Rydberg blockade on a 15-site fragment of the face-centred cubic lattice, at detuning Δ = 0.5

Among 15 atoms, the blockaded pairs are 1–5, 1–7, 2–6, 2–9, 3–7, 3–10, 4–9, 4–11, 5–7, 5–8, 5–12, 6–8, 6–9, 6–13, 7–10, 7–12, 7–14, 8–10, 8–11, 9–11, 9–13, 9–15, 10–14, 11–15. No such pair may be doubly excited. In units of half the Rabi frequency, H = −Σ σˣᵢ − Δk on the allowed configurations, where k counts excited atoms and Δ = 0.5. Bound the lowest energy E₀.

Bounds, including those on Hψ/ψ, ⟨k⟩ and the cliques' levels, are rounded outwards (lower ones down, upper ones up). Widths come from the printed bounds.

Keeping the blockade only inside the cliques {1}, {2,6,9}, {3}, {4,11}, {5,7,12}, {8,10}, {13}, {14}, {15} enlarges the space, which can only lower the energy. Each clique is then a superatom whose drive grows as √size, with lowest level −(0.5 + √(0.25 + 4×3))/2 = −2, −(0.5 + √(0.25 + 4×2))/2 > −1.687 and −(0.5 + √(0.25 + 4×1))/2 > −1.281, so E₀ ≥ −2×2 − 2×1.687 − 5×1.281 = −13.779.

Off-diagonal elements are ≤ 0, so E₀ ≥ min Hψ/ψ for any ψ > 0 (Barta). The N(k) configurations with k excitations leave at most F(k) atoms free to be excited. Take ψ = 0.94ᵏ. Then Hψ/ψ (last column) is lowest for an excited set that leaves the most free:
k | N | such a set | its free atoms | F | −k/0.94 − 0.5k − 0.94F ≥
0 | 1 | {} | {1…15} | 15 | −14.1
1 | 15 | {1} | {2,3,4,6,8…15} | 12 | −12.85
2 | 81 | {1,12} | {2,3,4,6,8,9,10,11,13,14,15} | 11 | −13.47
3 | 203 | {1,3,12} | {2,4,6,8,9,11,13,14,15} | 9 | −13.16
4 | 275 | {1,3,12,14} | {2,4,6,8,9,11,13,15} | 8 | −13.78
5 | 224 | {1,2,3,12,13} | {4,8,11,14,15} | 5 | −12.52
6 | 116 | {1,2,3,12,13,14} | {4,8,11,15} | 4 | −13.15
7 | 40 | {1,2,3,4,8,12,13} | {14,15} | 2 | −12.83
8 | 9 | {1,2,3,4,8,12,13,14} | {15} | 1 | −13.46
9 | 1 | {1,2,3,4,8,12,13,14,15} | {} | 0 | −14.08
So this ψ gives E₀ ≥ −14.10. From above, ψ = 1.4ᵏ weights the rows by N×1.96ᵏ ≈ 1, 29.4, 311, 1528, 4058, 6479, 6576, 4445, 1960, 427. The unrounded weights give ⟨k⟩ ≥ 5.576, so E₀ ≤ −(0.5 + 2/1.4)⟨k⟩ ≤ −10.75.

Now let ψ be any function of k. Barta gives E₀ ≥ −13.1 if every ratio r(k) = ψ(k+1)/ψ(k) has F(k)r(k) ≤ 13.1 − 0.5k − k/r(k−1). Rounding each down:
  r(0) = 13.1/15 → 0.873
  r(1) = (13.1 − 0.5 − 1/0.873)/12 → 0.954
  r(2) = (13.1 − 1 − 2/0.954)/11 → 0.909
  r(3) = (13.1 − 1.5 − 3/0.909)/9 → 0.922
  r(4) = (13.1 − 2 − 4/0.922)/8 → 0.845
  r(5) = (13.1 − 2.5 − 5/0.845)/5 → 0.936
  r(6) = (13.1 − 3 − 6/0.936)/4 → 0.922
  r(7) = (13.1 − 3.5 − 7/0.922)/2 → 1.003
  r(8) = (13.1 − 4 − 8/1.003)/1 → 1.123
and finally 13.1 − 4.5 − 9/1.123 ≈ 0.59 ≥ 0. This is a tridiagonal eigenproblem with squared off-diagonals (k+1)F(k) = 15, 24, 33, 36, 40, 30, 28, 16, 9. Rayleigh's upper bound replaces F(k) by its mean (k+1)N(k+1)/N(k), giving 15, 2²×81/15 ≈ 21.6, 3²×203/81 ≈ 22.6, 4²×275/203 ≈ 21.7, 5²×224/275 ≈ 20.4, 6²×116/224 ≈ 18.6, 7²×40/116 ≈ 16.9, 8²×9/40 ≈ 14.4, 9²×1/9 ≈ 9.00.

Or each excited atom brings its own factor:
atoms | neighbours | factor | true occupation ≈
1, 2, 3, 4, 12, 13, 14, 15 | 1: {5,7} | 1.15 | 0.60
5, 6, 10, 11 | 5: {1,7,8,12} | 0.39 | 0.01
8 | 8: {5,6,10,11} | 1.17 | 0.56
7, 9 | 7: {1,3,5,10,12,14} | 0.2 | 0.001
Of the 965 configurations, none is worse than the first of these three:
  {7,8,9} excited, none free: −1.5 − 2/0.2 − 1/1.17 ≥ −12.355
  {1,3,8,9,12,14} excited, none free: −3 − 4/1.15 − 1/1.17 − 1/0.2 ≥ −12.333
  none excited, all free: −8×1.15 − 4×0.39 − 2×0.2 − 1.17 ≥ −12.330
So E₀ ≥ −12.355, against −14.10 with one factor.

Barta's and Rayleigh's bounds, each optimized separately, with parameters counted after symmetry and widths relative to the 7.1146 that driving provably gains below −4.5:
  ψ(k), from the two tridiagonal eigenvalues (9 parameters): [−13.0961, −10.8048], 32%
  a factor per excited atom (4 parameters): [−12.3161, −11.6097], 9.9%
  × a function of k (12 parameters): [−11.9482, −11.6113], 4.7%
  × a factor per free atom (15 parameters): [−11.6686, −11.6143], 0.76%
  × second-neighbour pair factors (22 parameters): [−11.6276, −11.6145], 0.18%
  eigenvector (all 965 configurations): [−11.6147, −11.6146]

Elsewhere ψ(k) gives [−3.29, −3.10] at Δ = −4, [−10.88, −8.58] at Δ = 0, [−22.17, −21.41] at Δ = 2 and [−180.45, −180.44] at Δ = 20. For large Δ the ends approach −9Δ − 9/Δ and −9Δ − 9.00/Δ.